The one-electron bond of charges 0.4 and 0.4, over all distances

In atomic units and in the continuum, h = −∇²/2 − 0.4/r₁ − 0.4/r₂ has the ground-state energy ε when its centres are fixed R apart. Bound E, the least value of ε + 0.16/R.

Final and intermediate bounds are rounded outwards (lower ones down, upper ones up), with their coefficients and those of P rounded in the safe direction. The gap comes from the printed bounds.

1. Local energies at a few distances. Put ξ = (r₁ + r₂)/R, η = (r₂ − r₁)/R, x = η² and ψ = (ξ + c)^σ·e^(−pξ)P(x), with σ = 0.8R/(2p) − 1. Then hψ/ψ + 2p²/R² = (GP/P − f)/(2r₁r₂), where y = 1/(ξ + c),
f = σ[2pc + σ + 1 − 2(p(c² − 1) + cσ)y + (σ − 1)(c² − 1)y²] and GP = (1 − x)(p²P − 2P′ − 4xP″) + 4xP′.
By Barta's inequality, P > 0 and GP ≥ P·max f prove that h is at least −2p²/R². P comes from the power series, and a polynomial is nonnegative on [0, 1] if its coefficients' running sums are.
R = 1.3, p = 0.483: σ = 1.04/0.966 − 1 ≈ 0.076605, and c = 0.95 gives f ≤ 0.1528 − 0.0039y + 0.0069y² ≤ 0.1528 for 0 < y ≤ 1/1.95. P = 1 + 0.04x has GP − 0.1528P = 0.000489 + 0.00993056x − 0.00933156x² ≥ 0. So R²ε ≥ −0.466578.
R = 1.7, p = 0.614: σ = 1.36/1.228 − 1 ≈ 0.10749, and c = 0.94 gives f ≤ 0.2432 − 0.0063y + 0.0112y² ≤ 0.2432 for 0 < y ≤ 1/1.94. P = 1 + 0.066x has GP − 0.2432P = 0.001796 + 0.027834536x − 0.024881736x² ≥ 0. So R²ε ≥ −0.753992.
R = 2.2, p = 0.768: σ = 1.76/1.536 − 1 ≈ 0.14583, and c = 0.93 gives f ≤ 0.3755 − 0.0092y + 0.0169y² ≤ 0.3755 for 0 < y ≤ 1/1.93. P = 1 + 0.107x has GP − 0.3755P = 0.000324 + 0.075108668x − 0.063111168x² ≥ 0. So R²ε ≥ −1.179648.
R = 2.9, p = 0.969: σ = 2.32/1.938 − 1 ≈ 0.19711, and c = 0.92 gives f ≤ 0.5875 − 0.0128y + 0.0244y² ≤ 0.5875 for 0 < y ≤ 1/1.92. P = 1 + 0.175x has GP − 0.5875P = 0.001461 + 0.172544675x − 0.164318175x² ≥ 0. So R²ε ≥ −1.877922.
R = 3.9, p = 1.23: σ = 3.12/2.46 − 1 ≈ 0.26829, and c = 0.9 gives f ≤ 0.935 − 0.004y + 0.038y² ≤ 0.944 for 0 < y ≤ 1/1.9. P = 1 + 0.28x + 0.02x² has GP − 0.944P = 0.0089 + 0.086392x − 0.012234x² − 0.030258x³ ≥ 0. So R²ε ≥ −3.0258.
R = 5.2, p = 1.54: σ = 4.16/3.08 − 1 ≈ 0.35065, and c = 0.9 gives f ≤ 1.446 − 0.016y + 0.044y² ≤ 1.450 for 0 < y ≤ 1/1.9. P = 1 + 0.46x + 0.06x² has GP − 1.450P = 0.0016 + 0.092336x + 0.16436x² − 0.142296x³ ≥ 0. So R²ε ≥ −4.7432.

2. Between them. R²ε is concave, since in units of R the operator R²h is linear in R. So it lies above its chords, and for U = ε + 0.16/R:
R ≤ 1.1: the united atom gives R²ε ≥ −0.32R², and U ≥ −0.1746.
1.1 to 1.3: R²ε ≥ 0.0493 − 0.3969R, so U ≥ 0.0493/R² − 0.2369/R ≥ −0.1747, with the minimum at R = 1.1.
1.3 to 1.7: R²ε ≥ 0.4676 − 0.7186R, so U ≥ 0.4676/R² − 0.5586/R ≥ −0.1669, with the minimum at R ≈ 1.67.
1.7 to 2.2: R²ε ≥ 0.6933 − 0.8514R, so U ≥ 0.6933/R² − 0.6914/R ≥ −0.1724, with the minimum at R ≈ 2.01.
2.2 to 2.9: R²ε ≥ 1.0150 − 0.9976R, so U ≥ 1.0150/R² − 0.8376/R ≥ −0.1729, with the minimum at R ≈ 2.42.
2.9 to 3.9: R²ε ≥ 1.4509 − 1.1479R, so U ≥ 1.4509/R² − 0.9879/R ≥ −0.1682, with the minimum at R ≈ 2.94.
3.9 to 5.2: R²ε ≥ 2.1264 − 1.3211R, so U ≥ 2.1264/R² − 1.1611/R ≥ −0.1580, with the minimum at R = 3.9.
R ≥ 5.2: ε rises with R (Lieb and Simon), so U ≥ −4.7432/5.2² ≥ −0.1755.
The least of these gives E ≥ −0.1755.

3. A trial state at R = 2.2. Take e^(−0.72ξ)Y with Y = 1 + 0.1η². The volume element is (ξ² − η²)dξ dη. So for charges Z₁ and Z₂ and a decay rate w in ξ, ⟨h⟩ = 2⟨w²(ξ² − 1) + (1 − η²)Y′²/Y² − R(Z₁ + Z₂)ξ − R(Z₁ − Z₂)η⟩/(R²⟨ξ² − η²⟩), with separate averages over ξ and η. The weight e^(−1.44ξ) on ξ > 1 gives ⟨ξ⟩ = 61/36 and ⟨ξ²⟩ = 2173/648. Also
Y² = 1 + 0.2η² + 0.01η⁴ and (1 − η²)Y′² = 0.04η² − 0.04η⁴.
The weight Y² has mean 1603/1500 on |η| < 1, and gives ⟨η²⟩ = 3935/11221 and ⟨(1 − η²)Y′²/Y²⟩ = 8/1603. So
⟨h⟩ ≈ 2(0.72²·2.3534 + 0.0049906 − 1.76·1.6944)/(2.2²(3.3534 − 0.35068)), and ⟨h⟩ ≤ −0.2418. Hence E ≤ −0.2418 + 0.16/2.2 ≤ −0.1690.

Result: −0.1755 ≤ E ≤ −0.1690. The gap is 7.3% of the trial state's bond energy, 0.089. Numerical separation gives −0.1691 (uncertified), 0.0064 above the lower bound and 0.0001 below the upper. Against the separated limit −0.08, the bond is worth between 0.089 and 0.0955. The weakest stretch starts at R = 5.2.